Six strictly correlated electrons in a row of three model atoms

On a continuous line, the density ρ is a sum of normalized peaks, with weights 2 for exp(−|x|), 1 for exp(−|x − 3|) and 3 for exp(−1.5|x − 6|). Pairs at distance d repel with w = 1/d. V is the least mean repulsion of any plan, a joint distribution of the six positions with density ρ.

Bounds on the repulsion are rounded outwards (lower ones down, upper ones up). Gaps come from the printed numbers.

Let N(x) be the mean number to the left of x. For falling, convex w, Seidl's plan is optimal (Colombo, De Pascale and Di Marino): draw t uniformly from (0, 1), and put the electrons where N(x) = t, t + 1, t + 2, t + 3, t + 4 and t + 5. It keeps the count in every interval as steady as whole numbers allow. Here the electrons' territories meet at x = −0.02, 1.84, 4.40, 5.75 and 6.28.

To bound its energy, cut t into K equal slices. Since w is convex, a pair's mean repulsion in a slice is at least w at its mean distance (Jensen), and at most the chord of w there, drawn across all distances that the positions' ranges allow (w at the least, if they are unbounded). For K = 5, with the chords from unrounded positions:
t | ranges of the positions | mean positions | repulsion ≥ | ≤
0 to 0.2 | −∞ to −1.63, −0.02 to 0.19, 1.84 to 2.43, 4.40 to 4.89, 5.75 to 5.87, 6.28 to 6.43 | −2.634, 0.077, 2.140, 4.660, 5.812, 6.356 | 6.18 | 6.82
0.2 to 0.4 | −1.63 to −0.94, 0.19 to 0.45, 2.43 to 2.88, 4.89 to 5.21, 5.87 to 5.97, 6.43 to 6.63 | −1.248, 0.312, 2.663, 5.061, 5.919, 6.526 | 6.77 | 7.07
0.4 to 0.6 | −0.94 to −0.54, 0.45 to 0.79, 2.88 to 3.26, 5.21 to 5.44, 5.97 to 6.06, 6.63 to 6.90 | −0.7246, 0.6091, 3.0628, 5.3321, 6.0124, 6.7544 | 6.99 | 7.28
0.6 to 0.8 | −0.54 to −0.25, 0.79 to 1.25, 3.26 to 3.78, 5.44 to 5.61, 6.06 to 6.16, 6.90 to 7.37 | −0.385, 1.005, 3.503, 5.531, 6.109, 7.107 | 6.93 | 7.25
0.8 to 1 | −0.25 to −0.02, 1.25 to 1.84, 3.78 to 4.40, 5.61 to 5.75, 6.16 to 6.28, 7.37 to ∞ | −0.132, 1.533, 4.088, 5.685, 6.221, 8.045 | 6.47 | 7.41

Averaging over the slices, with the last upper bound standing for V in gap/V:
K | V ≥ | V ≤ | gap/V | time
1 | 6.25 | no bound | – | 0.01 s
2 | 6.54 | 9.83 | 49% | 0.02 s
5 | 6.668 | 7.166 | 7.4% | 0.04 s
20 | 6.707 | 6.750 | 0.64% | 0.1 s
100 | 6.7114 | 6.7148 | 0.051% | 0.8 s
500 | 6.71175 | 6.71211 | 0.0054% | 4 s

The dual certificate is the Kantorovich potential u, whose slope at x is the leftward force from the other electrons when one is at x. With u(−∞) = 0, uncertified and from unrounded positions:
x | ρ | N(x) | the others | u′ | u
−4 | 0.019 | 0.019 | 0.0, 1.9, 4.5, 5.8, 6.3 | 0.13 | 0.74
−3 | 0.051 | 0.051 | 0.0, 2.0, 4.5, 5.8, 6.3 | 0.19 | 0.90
−2 | 0.14 | 0.139 | 0.1, 2.3, 4.8, 5.8, 6.4 | 0.33 | 1.15
−1 | 0.38 | 0.377 | 0.4, 2.8, 5.2, 6.0, 6.6 | 0.63 | 1.61
0 | 1.0 | 1.025 | −3.7, 1.9, 4.5, 5.8, 6.3 | 0.31 | 2.24
1 | 0.44 | 1.701 | −0.4, 3.5, 5.5, 6.1, 7.1 | −0.25 | 2.07
2 | 0.32 | 2.052 | −3.0, 0.0, 4.5, 5.8, 6.3 | −0.02 | 1.97
3 | 0.57 | 2.467 | −0.8, 0.6, 5.3, 6.0, 6.7 | 0.14 | 2.03
4 | 0.31 | 2.872 | −0.2, 1.4, 5.7, 6.2, 7.7 | 0.43 | 2.28
5 | 0.58 | 3.260 | −1.4, 0.3, 2.6, 5.9, 6.5 | 1.45 | 3.08
6 | 2.3 | 4.473 | −0.8, 0.6, 3.0, 5.3, 6.7 | −0.27 | 5.38
7 | 0.51 | 5.655 | −0.4, 0.9, 3.4, 5.5, 6.1 | −1.76 | 2.63
8 | 0.12 | 5.922 | −0.1, 1.6, 4.2, 5.7, 6.2 | −0.62 | 1.58
9 | 0.026 | 5.982 | 0.0, 1.8, 4.3, 5.7, 6.3 | −0.31 | 1.14

Moving the peaks, with their shapes fixed (K = 200):
centres | V ≥ | V ≤
0, 1.5, 3 | 9.7803 | 9.7819
0, 2.25, 4.5 | 7.8036 | 7.8050
0, 4.5, 9 | 5.6170 | 5.6182
0, 6, 12 | 5.0972 | 5.0983